He⁺ at the tip of a cone, m = 1: finding a lower bound with a short, complete proof

An electron moves at distance r from a nucleus of charge 2 fixed at the origin. A hard wall confines it to z ≥ −0.5r. E is the lowest level with angular momentum 1 about the z axis. In atomic units
  H = −∇²/2 + V, with V = −2/r.
A large variational calculation gives E ≈ −0.340346 (computed), and the continuum for this symmetry starts at 0. The task is to prove a lower bound without a basis set.

The configurations are |z| ≤ r with z ≥ −0.5r. The lowest state is unique and has no nodes beyond those that its symmetry forces, so it is χ times a function of r and z, where χ = x + iy. As ∇²χ = 0, ∇²(χf) = χΔf, where Δf = ∇²f + 2∇χ·∇f/χ. Then
  |∇r|² = 1, |∇z|² = 1, ∇r·∇z = z/r, Δr = 4/r, Δz = 0.

The local energy of φ = χ exp(−S) is
  W = Hφ/φ = V + ΔS/2 − |∇S|²/2.
For any state ψ of this form, integration by parts gives ⟨ψ|H − W|ψ⟩ = ∫|∇ψ − ψ∇φ/φ|²/2 ≥ 0, so E ≥ inf W (Barta's inequality). Here S must be finite inside the region. It may have cusps, but no kink across a surface, which would add a delta function to W. To be checked by hand, the proof must be short, so allow at most 20 terms in the numerator of W minus a constant, as one fraction in r and z. Limits are for ε → 0⁺. Proved bounds are rounded outwards.

A beam search adds simple terms to S one at a time, within that limit, with constants sized from the variational calculation. At each step it keeps up to three forms of S, judged by their gap to the computed E and the length of the numerator, and in all it tries about 35. The steps below retrace the start of the winning form, and show in hindsight that all but the last fall short of the final bound. Each new term is compared with others that are picked afterwards, from those that do clearly worse, or from the best few of those that are too long for the search.

Start with S = αr + β ln(r) + γ ln(0.5r + z), for which
  W = 3β/(2r²) + 2(α − 1)/r + γ/(r(0.5r + z)) − (4γ² + 5γ)/(8(0.5r + z)²) − γz/(2r(0.5r + z)²) − (β/r + α + 0.5γ/(0.5r + z))²/2 − γz(β/r + α + 0.5γ/(0.5r + z))/(r(0.5r + z)).
A search over simple configurations finds a few that bound inf W from above.
  At r = ε, z = ε (at the origin, along +z), ε²W tends to C₁ = −β²/2 − βγ − γ²/2 + 3β/2 + γ/6, which must not be negative.
  At r = 2.5, z = 0 (at 90° to +z), W is W₁ = −α²/2 − 2αβ/5 − 2αγ/5 − 2β²/25 − 4βγ/25 − 2γ²/5 + 4α/5 + 6β/25 − 2γ/25 − 4/5.
So inf W ≤ W₁ + C₁/24 = −α²/2 − 2αβ/5 − 2αγ/5 − 121β²/1200 − 121βγ/600 − 101γ²/240 + 4α/5 + 121β/400 − 263γ/3600 − 4/5, which is concave. Whatever the coefficients, that is at most −0.366.

Some candidates for a term δf, with all the coefficients optimized (computed):
  f | terms in the numerator | best δ | inf W
  z²/r | 15 | 0.0049 | −0.377
  ln(2r + z) | 15 | 0.55 | −0.351
  ln(2r − z) | 15 | −0.11 | −0.367
  z/(2 + r) | 27 | 0.13 | −0.369
  z/(3 + r)² | 34 | 1.0 | −0.367
Another candidate within the limit, ln(r + z), does better at this step. But the winning form has f = ln(2r + z), for which Δf = 8/(r(2r + z)) − 5/(2r + z)² − 4z/(r(2r + z)²), so that S = αr + β ln(r) + γ ln(0.5r + z) + δ ln(2r + z).
The winning form has one more term, ln(r + z), which raises inf W to about −0.34049 (computed). But no short proof is found beyond this step, so stop here.
This step's optimum has α ≈ 0.838, β ≈ −0.171, γ ≈ −0.769 and δ ≈ 0.552. To leave room to round the coefficients, aim for E ≥ −0.352. No short proof of that is found, so settle for E ≥ −0.355.

Round the coefficients to fractions one at a time, optimizing the rest again. Repeat with larger denominators, and keep the shortest proof found. With S = 21r/25 − 4 ln(r)/25 − 19 ln(0.5r + z)/25 + 27 ln(2r + z)/50,
  ∂S/∂r = −4/(25r) + 21/25 + 27/(25(2r + z)) − 19/(50(0.5r + z)) = (−19r² + 15rz − 8z² + 42r³ + 105r²z + 42rz²)/(25r(2r + z)(r + 2z))
  ∂S/∂z = 27/(50(2r + z)) − 19/(25(0.5r + z)) = −(125r + 22z)/(50(2r + z)(r + 2z))
  ΔS = −12/(25r²) + 84/(25r) + 108/(25r(2r + z)) − 27/(10(2r + z)²) − 54z/(25r(2r + z)²) − 38/(25r(0.5r + z)) + 19/(20(0.5r + z)²) + 19z/(25r(0.5r + z)²)
Multiply W + 0.355 by D = 5000r²(2r + z)²(r + 2z)², which is positive, one part at a time:
  D(V + 0.355) = −40000r⁵ − 200000r⁴z − 330000r³z² − 200000r²z³ − 40000rz⁴ + 7100r⁶ + 35500r⁵z + 58575r⁴z² + 35500r³z³ + 7100r²z⁴
  DΔS/2 = 17650r⁴ + 18000r³z + 12900r²z² − 10000rz³ − 4800z⁴ + 33600r⁵ + 168000r⁴z + 277200r³z² + 168000r²z³ + 33600rz⁴
  D|∇S|²/2 = 4(−19r² + 15rz − 8z² + 42r³ + 105r²z + 42rz²)² − 4z(125r + 22z)(−19r² + 15rz − 8z² + 42r³ + 105r²z + 42rz²) + r²(125r + 22z)²
    = 17069r⁴ + 12720r³z − 3228r²z² + 1720rz³ + 960z⁴ − 6384r⁵ − 31920r⁴z − 52668r³z² − 31920r²z³ − 6384rz⁴ + 7056r⁶ + 35280r⁵z + 58212r⁴z² + 35280r³z³ + 7056r²z⁴
  N = D(W + 0.355) = 581r⁴ + 5280r³z + 16128r²z² − 11720rz³ − 5760z⁴ − 16r⁵ − 80r⁴z − 132r³z² − 80r²z³ − 16rz⁴ + 44r⁶ + 220r⁵z + 363r⁴z² + 220r³z³ + 44r²z⁴
Put z = r − 3rv/2, with r ≥ 0 and 0 ≤ v ≤ 1. Then
  4N = 27r⁴N₁
  N₁ = 668 − 48r + 4592v + 132r² + 144rv − 17864v² − 396r²v − 156rv² + 17380v³ + 429r²v² + 72rv³ − 4320v⁴ − 198r²v³ − 12rv⁴ + 33r²v⁴
    = 20(1 + 20v)(3 − 4v)² + 50(1 − v)(3 − 5v²)² + 24(1 − r)²(1 − v)² + 3(1 − v)²(3r² + 12rv + 28v³) + 2(1 − v)³(440v + 33r² + 6rv) + (1 − v)⁴(54 + 5666v + 165r²)/5 + 16/5 + 164v⁵/5
In the final forms, every term is a product of squares and of factors that are nonnegative in the allowed ranges, so W ≥ −0.355 everywhere, and E ≥ −0.355.